Rotating before bounding: six Pauli strings on three qubits

Each site has a spin ½ with Pauli matrices X, Y, Z, and a string is a product of these. Enclose the lowest eigenvalue E₀ of
  (a) H = Y₂ − Y₁X₂ − Z₁Z₂ + Y₁Z₂ − X₁X₃ − Z₁Z₃
  (b) H = Y₂ − 2Y₁X₂ + 2Z₁Z₂ − Y₁Z₂ − X₁X₃ + 3Z₁Z₃
  (c) H = Y₂ − 3Y₁X₂ − 2Z₁Z₂ − 2Y₁Z₂ + X₁X₃ − 3Z₁Z₃

Bounds, including intermediate ones, are rounded outwards (lower ones down, upper ones up). Percentages come from the rounded numbers as printed.

(a) A sum Σ aP of mutually anticommuting strings squares to Σ a², so it is at least −√(Σ a²). Splitting the terms into such groups,
  −Y₁X₂ + Y₁Z₂ + Y₂ ≥ −√(1 + 1 + 1) = −√3
  −Z₁Z₂ − X₁X₃ ≥ −√(1 + 1) = −√2
  −Z₁Z₃ ≥ −1
and E₀ ≥ −1 − √2 − √3 ≥ −4.1463.

A unitary U = exp(iθG/2) keeps the spectrum but changes this bound, so G and θ can be chosen to improve it. A string P that anticommutes with G becomes U†PU = cP + i·sPG, where c = cos θ and s = sin θ. G = Z₁X₂ with c = 0.6, s = 0.8 sends
  Y₂ → 0.6Y₂ + 0.8Z₁Z₂, −Y₁X₂ → −0.6Y₁X₂ + 0.8X₁, −Z₁Z₂ → −0.6Z₁Z₂ + 0.8Y₂, −X₁X₃ → −0.6X₁X₃ − 0.8Y₁X₂X₃
and gives H′ = 1.4Y₂ + 0.2Z₁Z₂ − 0.6Y₁X₂ + 0.8X₁ + Y₁Z₂ − 0.6X₁X₃ − 0.8Y₁X₂X₃ − Z₁Z₃.

Grouping again,
  0.8X₁ − 0.6Y₁X₂ − Z₁Z₃ ≥ −1.415
  0.2Z₁Z₂ − 0.6X₁X₃ ≥ −0.633
  Y₁Z₂ + 1.4Y₂ − 0.8Y₁X₂X₃ ≥ −1.898
so E₀ ≥ −3.946.

For an upper bound, use the original H and take the state (unnormalized, with Z = 1 on ↑):
  7|↑↑↑⟩ + (−2 + i)|↑↑↓⟩ − 4i|↑↓↑⟩ − |↑↓↓⟩ − i|↓↑↑⟩ + 4|↓↑↓⟩ + (1 + 2i)|↓↓↑⟩ − 7i|↓↓↓⟩ on sites 1, 2 and 3, with ⟨Y₂⟩ = −54/71, ⟨X₁X₃⟩ = 54/71, ⟨Y₁X₂⟩ = 28/71, ⟨Y₁Z₂⟩ = −22/71, ⟨Z₁Z₂⟩ = 37/71, ⟨Z₁Z₃⟩ = 59/71
This gives ⟨H⟩ = −54/71 − 28/71 − 37/71 − 22/71 − 54/71 − 59/71 = −254/71 ≤ −3.5774.

Hence −3.946 ≤ E₀ ≤ −3.5774, a gap of 10% of the trial energy's depth below the spectrum's mean (at 0). Numerically (uncertified) E₀ ≈ −3.5915, so the lower bound has 96% of the slack.

(b) Grouping the terms,
  −2Y₁X₂ − Y₁Z₂ + 3Z₁Z₃ ≥ −√(4 + 1 + 9) = −√14
  2Z₁Z₂ + Y₂ ≥ −√(4 + 1) = −√5
  −X₁X₃ ≥ −1
and E₀ ≥ −1 − √5 − √14 ≥ −6.9778.

G = Y₁Z₂ with c = 0.96, s = 0.28 sends
  Y₂ → 0.96Y₂ − 0.28Y₁X₂, −2Y₁X₂ → −1.92Y₁X₂ − 0.56Y₂, 2Z₁Z₂ → 1.92Z₁Z₂ + 0.56X₁, −X₁X₃ → −0.96X₁X₃ + 0.28Z₁Z₂X₃, 3Z₁Z₃ → 2.88Z₁Z₃ + 0.84X₁Z₂Z₃
and gives H′ = 0.4Y₂ − 2.2Y₁X₂ + 1.92Z₁Z₂ + 0.56X₁ − Y₁Z₂ − 0.96X₁X₃ + 0.28Z₁Z₂X₃ + 2.88Z₁Z₃ + 0.84X₁Z₂Z₃.

Grouping again,
  0.56X₁ − 2.2Y₁X₂ − Y₁Z₂ + 2.88Z₁Z₃ ≥ −3.802
  1.92Z₁Z₂ − 0.96X₁X₃ + 0.84X₁Z₂Z₃ ≥ −2.306
  0.4Y₂ + 0.28Z₁Z₂X₃ ≥ −0.489
so E₀ ≥ −6.597.

For an upper bound, use the original H and take the state:
  −i|↑↑↑⟩ + 3|↑↑↓⟩ − 2i|↑↓↑⟩ − 7i|↑↓↓⟩ + 7|↓↑↑⟩ + 2|↓↑↓⟩ − 3i|↓↓↑⟩ − |↓↓↓⟩ on sites 1, 2 and 3, with ⟨Y₂⟩ = −2/3, ⟨X₁X₃⟩ = 2/3, ⟨Y₁X₂⟩ = 4/9, ⟨Y₁Z₂⟩ = 2/9, ⟨Z₁Z₂⟩ = −43/63, ⟨Z₁Z₃⟩ = −53/63
This gives ⟨H⟩ = −2/3 − 2·(4/9) + 2·(−43/63) − 2/9 − 2/3 + 3·(−53/63) = −19/3 ≤ −6.3333.

Hence −6.597 ≤ E₀ ≤ −6.3333, a gap of 4.2% of the trial energy's depth below the spectrum's mean (at 0). Numerically E₀ ≈ −6.3845, so the lower bound has 81% of the slack.

(c) Grouping the terms,
  −3Y₁X₂ − 2Y₁Z₂ − 3Z₁Z₃ ≥ −√(9 + 4 + 9) = −√22
  −2Z₁Z₂ + Y₂ ≥ −√(4 + 1) = −√5
  X₁X₃ ≥ −1
and E₀ ≥ −1 − √5 − √22 ≥ −7.9265.

G = Y₁Z₂ with c = 0.96, s = 0.28 sends
  Y₂ → 0.96Y₂ − 0.28Y₁X₂, −3Y₁X₂ → −2.88Y₁X₂ − 0.84Y₂, −2Z₁Z₂ → −1.92Z₁Z₂ − 0.56X₁, X₁X₃ → 0.96X₁X₃ − 0.28Z₁Z₂X₃, −3Z₁Z₃ → −2.88Z₁Z₃ − 0.84X₁Z₂Z₃
and gives H′ = 0.12Y₂ − 3.16Y₁X₂ − 1.92Z₁Z₂ − 0.56X₁ − 2Y₁Z₂ + 0.96X₁X₃ − 0.28Z₁Z₂X₃ − 2.88Z₁Z₃ − 0.84X₁Z₂Z₃.

Grouping again,
  −0.56X₁ − 3.16Y₁X₂ − 2Y₁Z₂ − 2.88Z₁Z₃ ≥ −4.754
  −1.92Z₁Z₂ + 0.96X₁X₃ − 0.84X₁Z₂Z₃ ≥ −2.306
  0.12Y₂ − 0.28Z₁Z₂X₃ ≥ −0.305
so E₀ ≥ −7.365.

For an upper bound, use the original H and take the state:
  6|↑↑↑⟩ + 2|↑↑↓⟩ − 2i|↑↓↑⟩ − |↑↓↓⟩ + i|↓↑↑⟩ − 2|↓↑↓⟩ + 2i|↓↓↑⟩ + 6i|↓↓↓⟩ on sites 1, 2 and 3, with ⟨Y₂⟩ = ⟨X₁X₃⟩ = −8/15, ⟨Y₁X₂⟩ = 8/15, ⟨Y₁Z₂⟩ = 4/15, ⟨Z₁Z₂⟩ = ⟨Z₁Z₃⟩ = 7/9
This gives ⟨H⟩ = −8/15 − 3·(8/15) − 2·(7/9) − 2·(4/15) − 8/15 − 3·(7/9) = −319/45 ≤ −7.0888.

Hence −7.365 ≤ E₀ ≤ −7.0888, a gap of 3.9% of the trial energy's depth below the spectrum's mean (at 0). Numerically E₀ ≈ −7.1263, so the lower bound has 86% of the slack.